A particle in a wavy disc with the harmonics 1, 5 and 6

A hard wall follows (ρ cos t, ρ sin t), with ρ = 1 + 0.2 cos t − 0.05 cos 5t − 0.02 cos 6t. Bound the lowest eigenvalue λ of the continuum −∇² inside.

Bounds, including those on the sums u and v, are rounded outwards (lower ones down, upper ones up). Percentages come from the printed bounds.

The area is 1.02145π, so Faber–Krahn gives λ ≥ 5.661. In polar coordinates, these two sums solve −∇²ψ = k²ψ exactly, for k = 2.37 and 2.43:

u = J₀(2.37r) + 0.49 J₁(2.37r) cos θ + 0.03 J₂(2.37r) cos 2θ − 0.03 J₃(2.37r) cos 3θ + 0.48 J₄(2.37r) cos 4θ − 4.4 J₅(2.37r) cos 5θ + 1.3 J₆(2.37r) cos 6θ
v = J₀(2.43r) + 0.48 J₁(2.43r) cos θ + 0.03 J₂(2.43r) cos 2θ − 0.01 J₃(2.43r) cos 3θ + 0.42 J₄(2.43r) cos 4θ − 3.9 J₅(2.43r) cos 5θ + 1.5 J₆(2.43r) cos 6θ

Along the part of the wall that symmetry doesn't repeat, with each term rounded to four decimals and left out if that gives zero:

t | r | u on the wall | v on the wall
0° | 1.130 | −0.1327 + 0.2196 + 0.0140 − 0.0075 + 0.0444 − 0.1163 + 0.0080 = 0.0295 | −0.1624 + 0.2051 + 0.0142 − 0.0026 + 0.0421 − 0.1149 + 0.0106 = −0.0079
15° | 1.180 | −0.1839 + 0.1944 + 0.0124 − 0.0058 + 0.0255 − 0.0364 = 0.0062 | −0.2121 + 0.1793 + 0.0125 − 0.0020 + 0.0242 − 0.0359 = −0.0340
30° | 1.237 | −0.2356 + 0.1547 + 0.0073 − 0.0295 + 0.1485 − 0.0131 = 0.0323 | −0.2616 + 0.1402 + 0.0073 − 0.0279 + 0.1463 − 0.0172 = −0.0129
45° | 1.177 | −0.1805 + 0.1432 + 0.0057 − 0.0506 + 0.0981 = 0.0159 | −0.2088 + 0.1322 + 0.0020 − 0.0479 + 0.0968 = −0.0257
60° | 1.055 | −0.0486 + 0.1218 − 0.0067 + 0.0065 − 0.0177 − 0.0429 + 0.0055 = 0.0179 | −0.0795 + 0.1154 − 0.0068 + 0.0023 − 0.0168 − 0.0425 + 0.0073 = −0.0206
75° | 1.003 | 0.0139 + 0.0666 − 0.0111 + 0.0041 + 0.0150 − 0.0662 = 0.0223 | −0.0173 + 0.0636 − 0.0114 + 0.0015 + 0.0143 − 0.0657 = −0.0150
90° | 1.020 | −0.0065 − 0.0130 + 0.0316 − 0.0046 = 0.0075 | −0.0377 − 0.0133 + 0.0301 − 0.0060 = −0.0269
105° | 0.997 | 0.0225 − 0.0670 − 0.0110 − 0.0041 + 0.0146 + 0.0642 = 0.0192 | −0.0087 − 0.0640 − 0.0113 − 0.0014 + 0.0139 + 0.0637 = −0.0078
120° | 0.905 | 0.1412 − 0.1380 − 0.0058 − 0.0046 − 0.0105 + 0.0214 + 0.0023 = 0.0060 | 0.1108 − 0.1335 − 0.0059 − 0.0016 − 0.0100 + 0.0213 + 0.0031 = −0.0158
135° | 0.823 | 0.2522 − 0.2008 − 0.0026 − 0.0149 − 0.0195 = 0.0144 | 0.2236 − 0.1957 − 0.0009 − 0.0143 − 0.0194 = −0.0067
150° | 0.803 | 0.2793 − 0.2466 + 0.0050 − 0.0068 − 0.0213 − 0.0012 = 0.0084 | 0.2514 − 0.2408 + 0.0051 − 0.0065 − 0.0213 − 0.0016 = −0.0137
165° | 0.820 | 0.2570 − 0.2744 + 0.0088 + 0.0025 + 0.0074 + 0.0070 = 0.0083 | 0.2285 − 0.2676 + 0.0091 + 0.0009 + 0.0070 + 0.0070 = −0.0151
180° | 0.830 | 0.2429 − 0.2835 + 0.0104 + 0.0037 + 0.0154 + 0.0287 + 0.0014 = 0.0190 | 0.2142 − 0.2763 + 0.0107 + 0.0013 + 0.0147 + 0.0286 + 0.0019 = −0.0049

A fine grid with a bound on the second derivative proves u ≥ 0.0049 and v ≤ −0.0049 on the whole wall. As v(0) = 1, a nodal domain of v lies inside, so λ ≤ 2.43² = 5.9049. If u were negative somewhere inside, that nodal domain would have the level 2.37², and so by Faber–Krahn an area of at least 1.029π. The area 1.02145π is too small. So u is positive, and by Barta λ ≥ 2.37² = 5.6169, which falls short of the first bound. Linear programs for the coefficients, which must leave a margin for the gaps in the grid, give:

highest order | lower | upper | gap/upper | time
0 | 3.78 | 8.98 | 58% | 0.2 s
1 | 5.08 | 6.40 | 21% | 0.4 s
2 | 5.11 | 6.33 | 19% | 0.4 s
4 | 5.15 | 6.29 | 18% | 0.5 s
7 | 5.66 | 5.84 | 3.1% | 0.8 s
11 | 5.732 | 5.772 | 0.69% | 1.1 s
17 | 5.745 | 5.758 | 0.23% | 1.6 s

The best lower bound, 5.745, beats Faber–Krahn by 1.5%.